Ground-state phase diagram of the hard-core lattice gas on the centred rectangular lattice

The infinite centred rectangular lattice consists of the integer points (x, y) with x + y even, with metric R² = x² + 2y². Each site has an occupation n = 0 or 1, and H = Σ V nᵢnⱼ − Σ μ nᵢ, counting each pair once, with couplings labelled by symmetry class. No two particles may form a pair of class 1, 2 or 3.

class | R² | example | pairs per site
1 | 3 | (0,0) to (1,1) | 2
2 | 4 | (0,0) to (2,0) | 1
3 | 8 | (0,0) to (0,2) | 1
4 | 11 | (0,0) to (3,1) | 2
6 | 16 | (0,0) to (4,0) | 1
7 | 19 | (0,0) to (1,3) | 2

Bound the ground-state energy per site, E₀, for all real V₄, V₆, V₇ and μ.

With spatial averages θ = ⟨n⟩ and P = ⟨nᵢnⱼ⟩, the energy per site is E = −μθ + 2V₄P₄ + V₆P₆ + 2V₇P₇. An inequality that holds in every state of a small cluster can be averaged over all the cluster's symmetry images. That makes it a linear constraint on these moments in any configuration, periodic or not. Below, a, b, c, … are the values on a cluster's sites, in order, and brackets give the classes of their pairs.

On the triangle a (0,0), b (2,0), c (1,3) [ab excluded; ac, bc in class 7], the integer N = a+b−c has ⟨N⟩ = θ and ⟨N²⟩ = 3θ − 4P₇, so N(N−1) ≥ 0 gives L₁ = θ − 2P₇ ≥ 0.
On the 4-site cluster a (1,−1), b (0,0), c (4,0), d (1,1) [ab, ad, bd excluded; ac, cd in 4; bc in 6], N = a+b−c+d has ⟨N⟩ = 2θ and ⟨N²⟩ = 4θ − 4P₄ − 2P₆, so N(N−1) ≥ 0 gives L₂ = θ − 2P₄ − P₆ ≥ 0.
On a (1,−1), b (0,0), c (2,0), d (−1,1), e (1,1), f (0,2), g (2,2), add these lines, whose means follow the arrows:
  2d − (a + b + c + e + f + g) → −4θ
  −2(cd + dg) → −4P₄
  3ag + af → 4P₇
  bg + cf − 2ad → 0, in a further class 5, with R² = 12
Over 16 allowed states the least sum is −1, so L₃ = 1 − 4θ − 4P₄ + 4P₇ ≥ 0.
On a (1,−1), b (0,0), c (2,0), d (−1,1), e (1,1), f (3,1), g (0,2), k (2,2), add:
  a − (b + c + d + e + f + g + k) → −6θ
  bf + cd + dk + fg → 4P₄
  2df → 2P₆
  bk + cg − (ad + af) → 0, in class 5
Over 23 allowed states the least sum is −1, so L₄ = 1 − 6θ + 4P₄ + 2P₆ ≥ 0.
On the sites of L₄, add:
  a − (b + c + d + e + f + g + k) → −6θ
  2(dk + fg) + bf + cd → 6P₄
  2df → 2P₆
  −(ag + ak) → −2P₇
  bk + cg − (ad + af) → 0, in class 5
Over 23 allowed states the least sum is −1, so L₅ = 1 − 6θ + 6P₄ + 2P₆ − 2P₇ ≥ 0.
On the sites of L₄, add:
  2a − (b + c + d + e + f + g + k) → −5θ
  2(dk + fg) + bf + cd → 6P₄
  df → P₆
  −2(ag + ak) → −4P₇
  bk + cg − (ad + af) → 0, in class 5
Over 23 allowed states the least sum is −1, so L₆ = 1 − 5θ + 6P₄ + P₆ − 4P₇ ≥ 0.

These, with the obvious P₄ ≥ 0, P₆ ≥ 0 and P₇ ≥ 0, enclose a polytope with 8 vertices. As E is linear, its least value at a vertex bounds E₀ from below.

vertex | k with Lₖ = 0 | θ | P₄ | P₆ | P₇ | E
I | 1, 2 | 0 | 0 | 0 | 0 | 0
II | 1, 2, 3, 4, 5, 6 | 1/4 | 1/8 | 0 | 1/8 | (V₄ + V₇ − μ)/4
III | 2, 3, 4, 5, 6 | 1/4 | 0 | 1/4 | 0 | (V₆ − μ)/4
IV | 2, 3 | 1/6 | 1/12 | 0 | 0 | (V₄ − μ)/6
V | 1, 2, 6 | 1/6 | 0 | 1/6 | 1/12 | (V₆ + V₇ − μ)/6
VI | 4, 5 | 1/6 | 0 | 0 | 0 | −μ/6
VII | 1, 5, 6 | 1/7 | 0 | 0 | 1/14 | (V₇ − μ)/7
VIII | 3, 4 | 1/5 | 1/20 | 0 | 0 | (V₄ − 2μ)/10

Periodic structures realize these:
I: the empty lattice.
II: particles only where 3x − y ≡ 0 mod 8 (4-site cell).
III: particles only at (0,0), with periods (2,2), (2,−2) (4-site cell).
IV: particles only where x + 3y ≡ 0 mod 12 (6-site cell).
V: particles only where 3x − y ≡ 0 mod 12 (6-site cell).
VI: particles only where 5x − y ≡ 0 mod 12 (6-site cell).
VII: particles only where x + 2y ≡ 0 mod 7 (7-site cell).
VIII: particles only where x − 5y ≡ 0, 8 mod 20 (10-site cell).

As all 8 are realized, the bound is always exact. A realized vertex is a ground state wherever no adjacent vertex (in brackets) is lower, for example:
VI: μ ≥ 0 (I), 3V₄ + 3V₇ ≥ μ (II), 3V₆ ≥ μ (III), 6V₇ + μ ≥ 0 (VII), 3V₄ ≥ μ (VIII).
VII: μ ≥ V₇ (I), 7V₄ + 3V₇ ≥ 3μ (II), 7V₆ ≥ 4V₇ + 3μ (III), 7V₆ + V₇ ≥ μ (V), 6V₇ + μ ≤ 0 (VI).
VIII: 3V₄ + 5V₇ ≥ μ (II), 5V₆ ≥ 2V₄ + μ (III), 2V₄ + μ ≥ 0 (IV), μ ≥ 3V₄ (VI).

The last table starts from the box in which each moment has its own range, and admits the Lₖ by cluster size. It counts the region's vertices and those that a structure realizes. The searches whose results were kept took 0.1 s, with candidate clusters and inequalities already listed.

inequalities | vertices | realized | relative volume
none | 16 | 1 | 19000
up to 3 sites | 12 | 1 | 4740
up to 4 sites | 7 | 1 | 593
up to 7 sites | 7 | 4 | 5.15
up to 8 sites | 8 | 8 | 1.00